Ground-state bootstrap of an anharmonic well in a magnetic field

A spinless particle of unit mass and charge moves in ℝ², with ħ = 1, in a uniform field B = 0.5 across the plane. H = ½(p − A)² + V, with A = ½B(−y, x) and
  V = 3(x² + y²) + 0.1(x² + y²)² + 0.25x²y² + 0.5(x³ − 3xy²) + x.
Bound the ground energy E₀ on both sides.

Bounds, including those on V and trial energies, are rounded outwards (lower ones down, upper ones up). Widths and growth factors come from the printed numbers, and keep two significant digits.

Expanded,
  H = 0.5p_x² + 0.5p_y² − 0.25xp_y + 0.25yp_x + 0.1x⁴ + 0.45x²y² + 0.1y⁴ + 0.5x³ − 1.5xy² + 3.03125x² + 3.03125y² + x.
Means are averaged over the symmetry y → −y with complex conjugation. The equations of motion are
  i[H, x] = p_x + 0.25y
  i[H, y] = p_y − 0.25x
  i[H, p_x] = 0.25p_y − 0.4x³ − 0.9xy² − 1.5x² + 1.5y² − 6.0625x − 1
  i[H, p_y] = −0.25p_x − 0.9x²y − 0.4y³ + 3xy − 6.0625y
and stationarity gives
  O = y: ⟨p_y⟩ − 0.25⟨x⟩ = 0
  O = p_x: (20⟨p_y⟩ − 32⟨x³⟩ − 72⟨xy²⟩ − 120⟨x²⟩ + 120⟨y²⟩ − 485⟨x⟩ − 80)/80 = 0
  O = xy: ⟨xp_y⟩ + ⟨yp_x⟩ − 0.25⟨x²⟩ + 0.25⟨y²⟩ = 0
  O = xp_x: (80⟨p_x²⟩ + 20⟨xp_y⟩ + 20⟨yp_x⟩ − 32⟨x⁴⟩ − 72⟨x²y²⟩ − 120⟨x³⟩ + 120⟨xy²⟩ − 485⟨x²⟩ − 80⟨x⟩)/80 = 0
  O = yp_y: (80⟨p_y²⟩ − 20⟨xp_y⟩ − 20⟨yp_x⟩ − 72⟨x²y²⟩ − 32⟨y⁴⟩ + 240⟨xy²⟩ − 485⟨y²⟩)/80 = 0
No operator lowers the ground energy, so ⟨O†[H, O]⟩ ≥ 0:
  O = x − iy: −⟨xp_y⟩ + ⟨yp_x⟩ + 0.25⟨x²⟩ + 0.25⟨y²⟩ + 1 ≥ 0
  O = p_x + ip_y: (−20⟨p_x²⟩ − 20⟨p_y²⟩ + 32⟨x³p_y⟩ − 72⟨x²yp_x⟩ + 72⟨xy²p_y⟩ − 32⟨y³p_x⟩ + 120⟨x²p_y⟩ + 240⟨xyp_x⟩ − 120⟨y²p_y⟩ + 485⟨xp_y⟩ − 485⟨yp_x⟩ + 80⟨p_y⟩ + 84⟨x²⟩ + 84⟨y²⟩ + 485)/80 ≥ 0
  O = p_x − ip_y: (20⟨p_x²⟩ + 20⟨p_y²⟩ − 32⟨x³p_y⟩ + 72⟨x²yp_x⟩ − 72⟨xy²p_y⟩ + 32⟨y³p_x⟩ − 120⟨x²p_y⟩ − 240⟨xyp_x⟩ + 120⟨y²p_y⟩ − 485⟨xp_y⟩ + 485⟨yp_x⟩ − 80⟨p_y⟩ + 84⟨x²⟩ + 84⟨y²⟩ + 485)/80 ≥ 0
  O = p_x − ix: (−160⟨p_x²⟩ + 40⟨xp_y⟩ − 40⟨yp_x⟩ − 64⟨x⁴⟩ − 144⟨x²y²⟩ − 240⟨x³⟩ + 240⟨xy²⟩ − 874⟨x²⟩ + 72⟨y²⟩ + 80⟨x⟩ + 565)/160 ≥ 0
  O = p_y − iy: (−160⟨p_y²⟩ + 40⟨xp_y⟩ − 40⟨yp_x⟩ − 144⟨x²y²⟩ − 64⟨y⁴⟩ + 480⟨xy²⟩ + 72⟨x²⟩ − 874⟨y²⟩ − 240⟨x⟩ + 565)/160 ≥ 0
Products of x and p are Weyl-ordered.

The lowest Landau level and V ≥ −0.086, which a sum of squares proves, give E₀ ≥ 0.164. With mixed moments, H equals 2.38 + v†Gv, where the positive pivots of G's Gaussian elimination show that it is a sum of squares:
  v = (p_y, ip_x, y², ixy, x², iy, x, 1), G = [0.5, −0.0501, 0, 0.325, 0, −1.243, −0.125, 0; −0.0501, 0.5, 0.00815, 0, 0.09046, 0.125, 1.228, 0.1783; 0, 0.00815, 0.1, 0.00049, 0.0833, 0, 0.0471, −0.03122; 0.325, 0, 0.00049, 0.2834, 0.00592, −0.7971, −0.0013, 0.01174; 0, 0.09046, 0.0833, 0.00592, 0.1, 0.0001, 0.25, 0.00165; −1.243, 0.125, 0, −0.7971, 0.0001, 3.09369, 0.312, 0.0002; −0.125, 1.228, 0.0471, −0.0013, 0.25, 0.312, 3.02795, 0.42796; 0, 0.1783, −0.03122, 0.01174, 0.00165, 0.0002, 0.42796, 0.091], pivots ≈ 0.50, 0.49, 0.10, 0.070, 0.016, 0.0019, 0.0027, 0.014
So E₀ ≥ 2.38.

By themselves, squares O†O with O above weight 2 add nothing, since their leading terms can't cancel. They count in the rows that impose both ⟨O†O⟩ ≥ 0 and ⟨O†[H, O]⟩ ≥ 0. The weights are 1 for x and y and 2 for each momentum. The table has the least and greatest ⟨H⟩ that the constraints allow, for all O up to a weight, from exactly checked semidefinite duals. The width between them is relative to E₀ − min V ≈ 2.50.

constraints | free moments | lower | upper | width | seconds
squares only | 16 | 2.396 | none | — | 0.02
both, weight 2 | 13 | 2.396 | 2.467 | 0.028 | 0.04
both, weight 3 | 27 | 2.415748 | 2.41607 | 1.3×10⁻⁴ | 0.1
both, weight 4 | 43 | 2.41582851 | 2.41582868 | 6.8×10⁻⁸ | 0.6

A trial state with 46 oscillator states a mode gives E₀ ≤ 2.41582853. With constraints left out at weight 3, each bound's distance from the opposite end of the best interval, [2.41582851, 2.41582853], grows by the factor in brackets:

restriction | lower | upper
momenta appear in no product | 2.41506 (×9.5) | 2.460 (×180)
no O above weight 2 mixes variables | 2.4126 (×40) | 2.437 (×88)
⟨O†[H, O]⟩ ≥ 0 only to weight 2, stationarity kept | 2.396 (×250) | 2.467 (×210)
⟨O†O⟩ only to weight 2 | 2.396 (×250) | 2.450 (×140)

With ⟨H⟩ at most the trial state's energy, the constraints bound other means, beside uncertified values.

mean of | certified at weight 3 | an optimum with squares only
L = xp_y − yp_x | [0.007508, 0.007575] | 0.0071
x² + y² | [0.42443, 0.42458] | 0.43
x | [−0.16597, −0.16593] | −0.17
x² − y² | [0.04253, 0.04265] | 0.043
(x² + y²)² | [0.3590, 0.3611] | 0.21

The trial states (x + iy)ᵐ exp(−(x² + y²)/4v) have energies
  m = 0: 0.25/v + 6.0625v + 1.05v² ≤ 2.505 at v = 0.2
  m = 1: 0.5/v − 0.25 + 12.125v + 3.15v² ≤ 4.800 at v = 0.19
At B = 0, weight 3 and a trial state put the ground energy in [2.403393, 2.403476], so the diamagnetic shift is in [0.0123525, 0.0124356]. In other fields, at weight 3:

B | E₀ | ⟨xp_y − yp_x⟩
0.25 | [2.40648, 2.40682] | [0.0037, 0.0039]
0.75 | [2.43110, 2.43142] | [0.0112, 0.0114]
1 | [2.45246, 2.45276] | [0.0150, 0.0152]